Raising a lower bound with T1 and T2 operators, a few at a time: two B–Cl π bonds and one lone pair of BCl at 1.39 Å

BCl, with its nuclei 1.39 Å apart along z. We keep 6 electrons in 5 atom-centred combinations of RHF/cc-pVDZ orbitals, and freeze the other 16. They are 1 = px(B), 2 = px(Cl), 3 = py(B), 4 = py(Cl), 5 = sp(B).

Let a_p and b_p remove an up and a down electron from orbital p, and E_pq = a_p†a_q + b_p†b_q. Then H = Σ h_pq E_pq + ½ Σ (pq|rs) (E_pq E_rs − δ_qr E_ps) is defined by these rounded integrals, with h_pq = h_qp and (pq|rs) = (qp|rs) = (rs|pq). Any others are set to zero. That can drop small repulsion integrals, apart from their mean field, which we add to h. With that and the rounding, this H is only a model of the active space. Energies are in millihartree.
h11 = −1994, h22 = −2482, h33 = −1994, h44 = −2482, h55 = −1933, h12 = −178, h34 = −178
(11|11) = 511, (11|22) = 311, (11|33) = 457, (11|44) = 301, (11|55) = 449, (22|22) = 562, (22|33) = 301, (22|44) = 498, (22|55) = 255, (33|33) = 511, (33|44) = 311, (33|55) = 449, (44|44) = 562, (44|55) = 255, (55|55) = 495
(12|12) = 6, (13|13) = 27, (15|15) = 77, (24|24) = 32, (25|25) = 2, (34|34) = 6, (35|35) = 77, (45|45) = 2
(11|12) = 4, (11|34) = 3, (22|12) = 6, (22|34) = 5, (33|12) = 3, (33|34) = 4, (44|12) = 5, (44|34) = 6, (55|12) = −8, (55|34) = −8
(12|34) = 4, (13|24) = 5, (15|25) = −9, (35|45) = −9

E₀ is the lowest energy of this finite-basis H for 6 electrons with total spin 0. ⟨H⟩ is linear in the moments γ_pq = ⟨E_pq⟩ and Γ(pq|rs) = ⟨E_pq E_rs⟩ − δ_qr γ_ps, the spin-free one- and two-electron reduced density matrices (RDMs). As H is real, we can take the state to be real, with γ_pq = γ_qp and Γ(pq|rs) = Γ(rs|pq) = Γ(qp|sr). Minimizing ⟨H⟩ over all values of the moments that meet a chosen set of necessary conditions is a semidefinite program, and gives a lower bound (the variational 2-RDM method, or bootstrap).

Our operators are the excitations E_pq, the triplet excitations M_pq = √6 b_p†a_q, the singlet pairs S_pq = b_q a_p + b_p a_q, the triplet pairs T_pq = √6 a_q a_p, the hole pairs S† and T†, and c_p = √2 a_p and c†. The square roots only clear fractions. Averaging a state over all directions of its spin leaves γ and Γ unchanged, so we always do so, for trial states too. Then γ and Γ determine the averages of our operators' products, through ⟨a_p†a_q⟩ = γ_pq/2, ⟨a_p†b_r†b_s a_q⟩ = [2Γ(pq|rs) + Γ(ps|rq)]/6 and ⟨a_p†a_r†a_s a_q⟩ = [Γ(pq|rs) − Γ(ps|rq)]/6, and the same with a and b exchanged.

The N-representability conditions that we impose are:
- Sum rules, two for the number of electrons and one for the total spin: Σ γ_pp = 6, Σ_r Γ(pq|rr) = 5γ_pq and Σ_r Γ(pr|rq) = −γ_pq.
- The square O†O has ⟨O†O⟩ ≥ 0 for every real combination O of the operators in a chosen basis, so that their moment matrix ⟨A†B⟩ is positive semidefinite. It has a block for each type of operator, and the constant 1 counts as type E. Complete blocks give the P (S, T), Q (S†, T†) and G (E, M) conditions.

For a cubic operator O, the three-body terms cancel in the anticommutator {O†, O} = O†O + OO†, which we take as its square. So ⟨{O†, O}⟩ ≥ 0 is one more condition on the same moments (Erdahl). Cubic operators in the basis get blocks of their own, with entries ⟨{A†, B}⟩. The blocks Ec and Ma hold the products E_pq c_r (spin 1/2) and M_pq a_r (spin 3/2), and if complete they give the T2 condition. Sc and Ta hold S_pq c_r (spin 1/2) and T_pq a_r (spin 3/2), and give T1. Not all are independent, as S_pq c_r + S_qr c_p + S_rp c_q = 0. As in the T2′ condition, block Ec can also take linear operators L′ and L″, through ⟨(O + L′)†(O + L′) + (O + L″)(O + L″)†⟩ ≥ 0. We still write this as ⟨{O†, O}⟩, counting L′ and L″ among O's terms and marking them, as in c1′ and c1″.

This H is small enough to diagonalize, so we do that first. To make a trial state, we take the main kets of the exact lowest state, and optimize and round their amplitudes. This trial state, which we don't normalize, gives an upper bound. In its kets, pq creates the singlet pair a_p†b_q† + a_q†b_p†, and pp creates a_p†b_p†.
ψ = 1000|22 44 55⟩ + 477|12 44 55⟩ + 477|22 34 55⟩ − 168|11 22 44⟩ + 168|12 34 55⟩ − 168|22 33 44⟩ + 147|11 44 55⟩ + 147|22 33 55⟩ − 86|11 22 34⟩ − 86|12 33 44⟩ + 38|11 34 55⟩ + 38|12 33 55⟩ − 26|11 22 33⟩ − 26|11 33 44⟩ + 8|13 24 55⟩ + 7|11 33 55⟩ − 5|11 22 55⟩ − 5|33 44 55⟩
Its energy is U ≈ −8558.990, and its correlation energy, counted from the determinant of its most occupied natural orbitals, is 32. The orbitals hold 0.33, 1.71, 0.33, 1.71 and 1.92 electrons. By the gap we mean U minus the lower bound, and by a gain or loss a rise or fall of the lower bound. We also use E₀ to judge our progress and decide when to stop.

We start with every linear and quadratic operator in the basis. The bound is then −8559.870.

At each step we look for single operators or small groups that would rule out the current minimizer, and shortlist them, mainly by cheap estimates that use ψ. We try each candidate by solving again, and keep the one that raises the bound most per operator. Those that we show or work through are picked afterwards: the winner, and a sample that favours large gains and violations. Choices are made before rounding, and ties or very near ties are broken arbitrarily. Gains, losses and computed bounds follow from the rounded gaps, so a very small gain or loss shows as zero. Moments, matrix entries, weights and other diagnostics are each rounded from unrounded values, so they can disagree in the last digits, or show as zero when small. Numbers are computed in floating point unless they are called proved. Proved bounds are rounded outwards, and the windows between them come from the printed numbers, as do percentages. By the minimizer we mean the optimal moments, taken near their analytic centre if they aren't unique.

The dual solution is a certificate: it writes ⟨H⟩ as the bound plus nonnegative terms, such as weighted squares. A term's slack is its value in ψ, so the slacks add up to the gap and show where the bound, or ψ, falls short. In a tight certificate, an operator's square can therefore have a large weight only if the operator nearly annihilates ψ. A certificate's split into squares isn't unique, so squares that we quote in different places can come from different splits.

Step 1. The gap is 0.880. We try 28 candidates, and show 4.
Slack in each block or other part of the certificate, leaving out any that rounds to zero: E 0.28, M 0.05, S 0.04, S† 0.36, T† 0.15.
Terms with most slack, taking at most one from each block: the square of S55† + 0.22 S11† + 0.22 S33† + 0.14 S12† + … with weight 46 has 0.27; the square of E21 + E43 − 0.91 E22 + 1.72 + … with weight 79 has 0.09.
The off-diagonal moments that lower the minimizer's energy most, relative to ψ, are Γ(15|15) = −0.243 (−0.236 in ψ; coefficient 77 in ⟨H⟩, counting every term with this moment), Γ(35|35) = −0.243 (−0.236 in ψ; coefficient 77 in ⟨H⟩), Γ(13|31) = −0.055 (−0.046 in ψ; coefficient 27 in ⟨H⟩) and Γ(15|25) = 0.109 (0.102 in ψ; coefficient −18 in ⟨H⟩).
Gains from some candidates: M11a2 → 0.011; M13a5, M24a5, M31a5, M42a5 and M51a4 → 0.129; M33a4 → 0.011; S35c1 and S45c1 → 0.020.
A larger group can help where its members can't. So when progress is slow, we may also add many of a block's operators at once, and repeatedly drop those that the certificate needs least. Of the groups along the way that are small enough for one step (never over 14) and keep over 15% of the gain that the pruning starts with, we take the one that gains most per operator. Blocks that are hardly violated or lack fewer than four operators are left out. A dash means that the operators added gain too little to be worth pruning, or that pruning left no such group. In block Ec the pruning starts from only 64 of the missing operators.
block | lowest eigenvalue if complete | missing operators | gain from all | group left by pruning | its gain | per operator
Ec | −0.018 | 135 | 0.857 | E15c5, E21c2, E22c1, E22c2, E25c5, E33c1, E43c2, E44c1, E51c5, E55c2, c1′, c2′ | 0.271 | 0.023
Ma | −0.017 | 50 | 0.747 | M12a5, M34a5, M51a2, M53a4 | 0.437 | 0.109
Sc | −0.025 | 50 | 0.703 | S11c2, S13c4, S14c3, S33c2, S44c1, S44c2, S55c1 | 0.254 | 0.036
We keep M12a5, M34a5, M51a2 and M53a4.

If a square averages to −v at the minimizer, forcing it up to zero should raise the bound by about kv²/2, where k is its stiffness. A new operator often gains more than that, since it allows other squares too. One extra solve gives the stiffness of every square: 1/k = gᵀ(∇²Φ)⁻¹g, where g is the gradient of that average with respect to the independent moments, and Φ = −μ Σ log det is the interior-point solver's barrier, summed over the blocks and scalar inequalities, at the central path's point with μ = gap/200.

Step 2. The gap is 0.443. We try 22 candidates, and show 7.
Terms with most slack: the square of E21 + E43 − 0.93 E22 + 1.81 + … with weight 79 has 0.09; the square of S11 + S33 − 0.61 S12 − 0.61 S34 + … with weight 11 has 0.039.
(a) The minimizer has Γ(15|25) = 0.107 (0.102 in ψ; coefficient −18 in ⟨H⟩) and Γ(12|21) = 0.2310 (0.2287 in ψ; coefficient 6 in ⟨H⟩). For A = M51a2, B = M11a5 and C = M12a5,
⟨{A†, A}⟩ = 3γ55 + Γ(11|22) − 2Γ(11|55) − Γ(12|21) − Γ(15|51) − 2Γ(22|55) − Γ(25|52) = 0.1239
⟨{A†, B}⟩ = −3Γ(15|25) = −0.3196, ⟨{B†, B}⟩ = 3γ11 − 3Γ(11|11) − Γ(11|55) − 2Γ(15|51) = 0.817
⟨{A†, C}⟩ = 3Γ(15|15) = −0.713, ⟨{B†, C}⟩ = −3Γ(11|12) + Γ(12|55) − Γ(15|52) = 1.781, ⟨{C†, C}⟩ = 3γ11 − 2Γ(11|22) − 2Γ(11|55) − Γ(12|21) − Γ(15|51) + Γ(22|55) − Γ(25|52) = 4.11
So O = A + 0.23B + 0.07C has ⟨{O†, O}⟩ = −0.0022, against 0.0024 in ψ.
Adding M11a5 would give the enlarged matrix the lowest eigenvalue −0.0021, whose eigenvector's square has stiffness 6800, which suggests a gain of 0.015. It gains 0.021.
(b) The minimizer has Γ(15|25) = 0.107 (0.102 in ψ; coefficient −18 in ⟨H⟩). For A = M51a2, B = M22a5 and C = M12a5,
⟨{A†, A}⟩ = 3γ55 + Γ(11|22) − 2Γ(11|55) − Γ(12|21) − Γ(15|51) − 2Γ(22|55) − Γ(25|52) = 0.1239
⟨{A†, B}⟩ = 3Γ(15|25) = 0.3196, ⟨{B†, B}⟩ = 3γ22 − 3Γ(22|22) − Γ(22|55) − 2Γ(25|52) = 0.817
⟨{A†, C}⟩ = 3Γ(15|15) = −0.713, ⟨{B†, C}⟩ = 3γ12 − 3Γ(12|22) − 2Γ(12|55) − Γ(15|52) = −1.781, ⟨{C†, C}⟩ = 3γ11 − 2Γ(11|22) − 2Γ(11|55) − Γ(12|21) − Γ(15|51) + Γ(22|55) − Γ(25|52) = 4.11
So O = A − 0.2B + 0.08C has ⟨{O†, O}⟩ = −0.0020, against 0.0020 in ψ.
Adding M22a5 would give eigenvalue −0.0021 and stiffness 7100, so we expect 0.016. It gains 0.021.
Gains from other candidates: M33a5 → 0.021; S15c3, S15c4 and S25c4 → 0.021; S15c3 and S25c3 → 0.007; S35c1, S35c2 and S45c2 → 0.021; S35c1 and S45c1 → 0.007.
We keep M11a5, which takes two electrons from px(B) and sp(B) and puts one into px(B). The new certificate has M11a5 in the square of M51a2 + 0.62 M53a4 + 0.15 M12a5 + 0.04 M11a5 + …, with weight 40, and its cross terms with M11a5 supply −11 of the coefficient −18 of Γ(15|25) in ⟨H⟩.

Step 3. The gap is 0.422. We try 22 candidates, and show 8.
Slack by part: E 0.203, M 0.033, S 0.038, S† 0.067, T† 0.053, Ma 0.028.
(a) The minimizer has Γ(35|45) = 0.106 (0.102 in ψ; coefficient −18 in ⟨H⟩). For A = M53a4, B = M44a5 and C = M34a5,
⟨{A†, A}⟩ = 3γ55 + Γ(33|44) − 2Γ(33|55) − Γ(34|43) − Γ(35|53) − 2Γ(44|55) − Γ(45|54) = 0.1238
⟨{A†, B}⟩ = 3Γ(35|45) = 0.3190, ⟨{B†, B}⟩ = 3γ44 − 3Γ(44|44) − Γ(44|55) − 2Γ(45|54) = 0.817
⟨{A†, C}⟩ = 3Γ(35|35) = −0.713, ⟨{B†, C}⟩ = 3γ34 − 3Γ(34|44) − 2Γ(34|55) − Γ(35|54) = −1.781, ⟨{C†, C}⟩ = 3γ33 − 2Γ(33|44) − 2Γ(33|55) − Γ(34|43) − Γ(35|53) + Γ(44|55) − Γ(45|54) = 4.11
So O = A − 0.2B + 0.08C has ⟨{O†, O}⟩ = −0.0019, against 0.0020 in ψ.
Adding M44a5 would give eigenvalue −0.0022 and stiffness 8400, so we expect 0.020. It gains 0.027.
(b) The minimizer has Γ(35|45) = 0.106 (0.102 in ψ; coefficient −18 in ⟨H⟩). For A = M53a4, B = M33a5 and C = M34a5,
⟨{A†, A}⟩ = 3γ55 + Γ(33|44) − 2Γ(33|55) − Γ(34|43) − Γ(35|53) − 2Γ(44|55) − Γ(45|54) = 0.1238
⟨{A†, B}⟩ = −3Γ(35|45) = −0.3190, ⟨{B†, B}⟩ = 3γ33 − 3Γ(33|33) − Γ(33|55) − 2Γ(35|53) = 0.817
⟨{A†, C}⟩ = 3Γ(35|35) = −0.713, ⟨{B†, C}⟩ = −3Γ(33|34) + Γ(34|55) − Γ(35|54) = 1.780, ⟨{C†, C}⟩ = 3γ33 − 2Γ(33|44) − 2Γ(33|55) − Γ(34|43) − Γ(35|53) + Γ(44|55) − Γ(45|54) = 4.11
So O = A + 0.2B + 0.08C has ⟨{O†, O}⟩ = −0.0019, against 0.0020 in ψ.
Adding M33a5 would give eigenvalue −0.0022 and stiffness 8000, so we expect 0.019. It gains 0.027.
Gains from other candidates: M11a2 → 0.009; M21a5 → 0.003; M43a5 → 0.012; M52a5 → 0.010; S15c3, S15c4 and S25c4 → 0.020; S15c3 and S25c3 → 0.007.
We keep M44a5, which takes two electrons from py(Cl) and sp(B) and puts one into py(Cl).

Step 4. The gap is 0.395. We try 23 candidates, and show 4.
Gains from some candidates: M11a2 → 0.005; M11a3, M12a3, M21a3, M21a4 and M22a4 → 0.074; M54a5 → 0.010; S15c3, S25c3, S35c1, S35c2 and S45c2 → 0.056.
We again add many operators at once and prune them. In block Ec the pruning starts from only 64 of the missing operators.
block | lowest eigenvalue if complete | missing operators | gain from all | group left by pruning | its gain | per operator
Ec | −0.0040 | 135 | 0.372 | – | – | –
Ma | −0.0037 | 44 | 0.262 | M13a5, M14a5, M23a5, M24a5, M31a5, M32a5, M41a5, M42a5, M51a4, M52a3 | 0.171 | 0.017
Sc | −0.0054 | 50 | 0.225 | S11c4, S12c3, S22c3, S22c4, S33c4, S55c3 | 0.035 | 0.0058
We keep M13a5, M14a5, M23a5, M24a5, M31a5, M32a5, M41a5, M42a5, M51a4 and M52a3.

Step 5. The gap is 0.224. We try 22 candidates, and show 7.
Slack by part: E 0.101, M 0.006, S† 0.029, T† 0.019, Ma 0.069.
Terms with most slack: the square of E43 + E21 − 0.9 E22 + 1.68 + … with weight 78 has 0.07; the square of M24a5 − 0.99 M42a5 + 0.9 M13a5 − 0.89 M31a5 + … with weight 14 has 0.05.
Gains from some candidates: M12a3, M43a4 and M53a5 → 0.001; M12a4, M43a4 and M53a5 → 0.002; M21a5 → 0.007; M43a5 → 0.007; M51a3 → 0.009; S15c3, S15c4 and S25c4 → 0.003; S35c1, S35c2 and S45c2 → 0.003.
We again add many operators at once and prune them. In block Ec the pruning starts from only 64 of the missing operators.
block | lowest eigenvalue if complete | missing operators | gain from all | group left by pruning | its gain | per operator
Ec | −0.0016 | 135 | 0.201 | – | – | –
Ma | −0.0019 | 34 | 0.091 | M21a5, M43a5 | 0.028 | 0.014
Sc | −0.0020 | 50 | 0.069 | S11c2, S14c3, S22c1, S24c3, S33c1, S33c2, S34c1, S34c2, S44c1, S44c2, S55c2 | 0.037 | 0.0034
We keep M21a5 and M43a5.

Step 6. The gap is 0.196. We try 16 candidates.
As a check, we then solve for each operator not yet in block Ma, with these gains: M11a2 → 0.000; M11a3 → 0.000; M11a4 → 0.000; M12a3 → 0.000; M12a4 → 0.000; M13a4 → 0.000; M21a2 → 0.000; M21a3 → 0.000; M21a4 → 0.000; M22a3 → 0.000; M22a4 → 0.000; M22a5 → 0.002; M23a4 → 0.000; M31a2 → 0.000; M31a3 → 0.000; M31a4 → 0.000; M32a3 → 0.000; M32a4 → 0.000; M33a4 → 0.000; M33a5 → 0.002; M41a2 → 0.000; M41a3 → 0.000; M41a4 → 0.000; M42a3 → 0.000; M42a4 → 0.000; M43a4 → 0.000; M51a3 → 0.013; M51a5 → 0.000; M52a4 → 0.007; M52a5 → 0.004; M53a5 → 0.000; M54a5 → 0.004.
The best of these is also the best of our candidates. We keep M51a3, which takes two electrons from px(B) and py(B) and puts one into sp(B).

Step 7. The gap is 0.183. We try 18 candidates, and show 7.
Gains from some candidates: M12a3, M43a4 and M53a5 → 0.000; M22a5 → 0.001; M52a4 → 0.001; M52a5 → 0.003; M54a5 → 0.003; S15c3, S15c4 and S25c4 → 0.002; S15c3, S25c3 and S25c4 → 0.001.
We again add many operators at once and prune them. In block Ec the pruning starts from only 64 of the missing operators.
block | lowest eigenvalue if complete | missing operators | gain from all | group left by pruning | its gain | per operator
Ec | −0.0016 | 135 | 0.160 | – | – | –
Ma | −0.0020 | 31 | 0.050 | M11a2, M13a4, M23a4, M31a3, M31a4, M32a3, M41a3, M41a4, M42a3 | 0.027 | 0.0030
Sc | −0.0017 | 50 | 0.038 | S11c2, S15c3, S22c1, S25c3, S33c1, S33c2, S34c1, S35c1, S35c2, S44c1, S44c2, S45c2, S55c1, S55c2 | 0.024 | 0.0017
We keep M52a5, which takes two electrons from px(Cl) and sp(B) and puts one into sp(B).

Step 8. The gap is 0.180. We try 14 candidates, and show 6.
(a) The minimizer has γ33 = 0.3349 (0.3335 in ψ) and γ11 = 0.3350 (0.3335 in ψ). For A = S35c1, B = S35c2 and C = S45c2,
⟨{A†, A}⟩ = 4 − 2γ11 − 2γ33 − 2γ55 + Γ(11|33) + Γ(11|55) + 2Γ(33|55) + 2Γ(35|53) = 0.05571
⟨{A†, B}⟩ = −2γ12 + Γ(12|33) + Γ(12|55) = 0.16894, ⟨{B†, B}⟩ = 4 − 2γ22 − 2γ33 − 2γ55 + Γ(22|33) + Γ(22|55) + 2Γ(33|55) + 2Γ(35|53) = 0.5147
⟨{A†, C}⟩ = Γ(12|34) = 0.3758, ⟨{B†, C}⟩ = −2γ34 + Γ(22|34) + 2Γ(34|55) + 2Γ(35|54) = 1.1717, ⟨{C†, C}⟩ = 4 − 2γ22 − 2γ44 − 2γ55 + Γ(22|44) + Γ(22|55) + 2Γ(44|55) + 2Γ(45|54) = 2.749
So O = A − 0.55B + 0.1C has ⟨{O†, O}⟩ = −0.00066, against 0.00021 in ψ.
Adding S35c1, S35c2 and S45c2 would give eigenvalue −0.00052 and stiffness 12000, so we expect 0.002. They gain 0.001.
(b) For A = M54a5,
⟨{A†, A}⟩ = 3γ55 − Γ(44|55) − 2Γ(45|54) − 3Γ(55|55) = −0.00056
So O = A has ⟨{O†, O}⟩ = −0.00056, against 0 in ψ.
Adding M54a5 would give eigenvalue −0.00056 and stiffness 28000, so we expect 0.004. It gains 0.003.
(c) For A = M54a5 and B = M33a4,
⟨{A†, A}⟩ = 3γ55 − Γ(44|55) − 2Γ(45|54) − 3Γ(55|55) = −0.0006
⟨{A†, B}⟩ = Γ(33|55) + 2Γ(35|53) = −0.0006, ⟨{B†, B}⟩ = 3γ33 − 3Γ(33|33) − Γ(33|44) − 2Γ(34|43) = −0.0002
So O = A + 0.7B has ⟨{O†, O}⟩ = −0.0015, against 0.00017 in ψ.
Adding M33a4 and M54a5 would give eigenvalue −0.0010 and stiffness 6300, so we expect 0.003. They gain 0.003, and separately they gain 0.000 and 0.003.
Gains from other candidates: M13a4, M31a3 and M42a3 → 0.001; M33a4 → 0.000; S35c1, S45c1 and S45c2 → 0.001.
We keep M54a5, which takes two electrons from py(Cl) and sp(B) and puts one into sp(B).

Step 9. The gap is 0.177. We try 8 candidates, and show 6.
Gains from some candidates: M11a3, M12a3, M21a3, M21a4 and M31a2 → 0.002; M11a3, M12a3, M21a3 and M43a4 → 0.001; M13a4, M31a3, M31a4, M41a3 and M42a3 → 0.002; M21a2, M31a3, M31a4 and M41a3 → 0.001; M22a5 → 0.001; M33a5 → 0.001.
We again add many operators at once and prune them. In block Ec the pruning starts from only 64 of the missing operators.
block | lowest eigenvalue if complete | missing operators | gain from all | group left by pruning | its gain | per operator
Ec | −0.0011 | 135 | 0.154 | – | – | –
Ma | −0.00088 | 29 | 0.044 | M11a2, M13a4, M21a2, M23a4, M31a4, M32a3, M32a4, M41a3, M41a4, M42a3 | 0.035 | 0.0035
Sc | −0.0019 | 50 | 0.032 | S11c2, S22c1, S33c2, S34c1, S44c1, S44c2, S55c1, S55c2 | 0.021 | 0.0026
We keep M11a2, M13a4, M21a2, M23a4, M31a4, M32a3, M32a4, M41a3, M41a4 and M42a3.

With 31 operators added, the bound is −8559.132 and the gap is 0.142. We stop here, after trying two more steps and undoing them, because they gain little per operator. The first one's best candidate, S11c4, S12c3, S22c3, S22c4, S33c4, S44c3, S55c3 and S55c4, found by adding many operators at once and pruning them, would gain 0.015, which is only 0.0019 per operator.

To judge what completing one block would gain, we can add up kv²/2 over the negative eigenvectors that it would have at the last minimizer:
block | lowest eigenvalue | Σ kv²/2 | gain
Ec | −0.0021 | 0.13 | 0.119
Ma | −0.00045 | 0.006 | 0.009
Sc | −0.0015 | 0.021 | 0.021
Ta | 0 | 0 | 0.000
Completing every cubic block would leave a gap of 0.023.

Call an orbital full if it holds over 1.5 electrons in ψ, empty if under 0.5, and otherwise half-full. This is what the bound loses when a whole class of operators is taken out of the basis, leaving aside the constant and any linear operators:
block | takes electrons from | puts them into | operators | loss
Ma | empty, full | empty | 7 | 0.112
Ma | full, full | empty | 5 | 0.191
Ma | empty, full | full | 12 | 0.385
Ma | full, full | full | 5 | 0.080
Ma | empty, empty | full | 2 | 0.020

The sum-of-squares certificate for the conditions that we chose, rounded to rational numbers and verified in exact arithmetic, proves E₀ ≥ −8559.133. These are some of its main squares:
weight | operator | slack
62 | M51a2 + 0.89 M53a4 + 0.2 M12a5 + 0.18 M34a5 + … | 0.003
45 | M21a2 − 0.63 M23a4 − 0.41 M13a4 + 0.28 M32a3 + … | 0.007
35 | M41a4 − 0.88 M42a3 + 0.41 M31a4 + 0.35 M23a4 + … | 0.009
27 | M52a5 − 0.45 M32a3 + 0.43 M31a4 + 0.3 M13a4 + … | 0.001
14 | M42a5 − 0.99 M24a5 + 0.92 M31a5 − 0.91 M13a5 + … | 0.042
12 | M53a4 + 0.19 M34a5 + 0.07 M43a5 − 0.04 M21a5 + … | 0.0004
To see why M32a3 and M31a4 go together, note that M32a3|22 34 55⟩ = M31a4|12 44 55⟩. These kets have amplitudes 477 and 477 in ψ, so they cancel in M32a3 − M31a4. Its square averages to 0.10 in ψ, against 0.80 for M32a3 alone.
Note that M42a5|22 34 55⟩ = −M31a5|12 44 55⟩. These kets have amplitudes 477 and 477 in ψ, so they cancel in M42a5 + M31a5. Its square averages to 0.12 in ψ, against 0.80 for M42a5 alone.
Note that M53a4|22 33 44⟩ = M34a5|22 44 55⟩. These kets have amplitudes −168 and 1000 in ψ, so they cancel in M53a4 + 0.17 M34a5. Its square averages to 0.0006 in ψ, against 0.12 for M53a4 alone.

With the trial state, we have proved −8559.133 ≤ E₀ ≤ −8558.990, a window of 0.143, or 0.45% of ψ's correlation energy. Our earlier diagonalization gave E₀ ≈ −8558.992, so the lower bound is off by 0.141 and the upper by 0.002.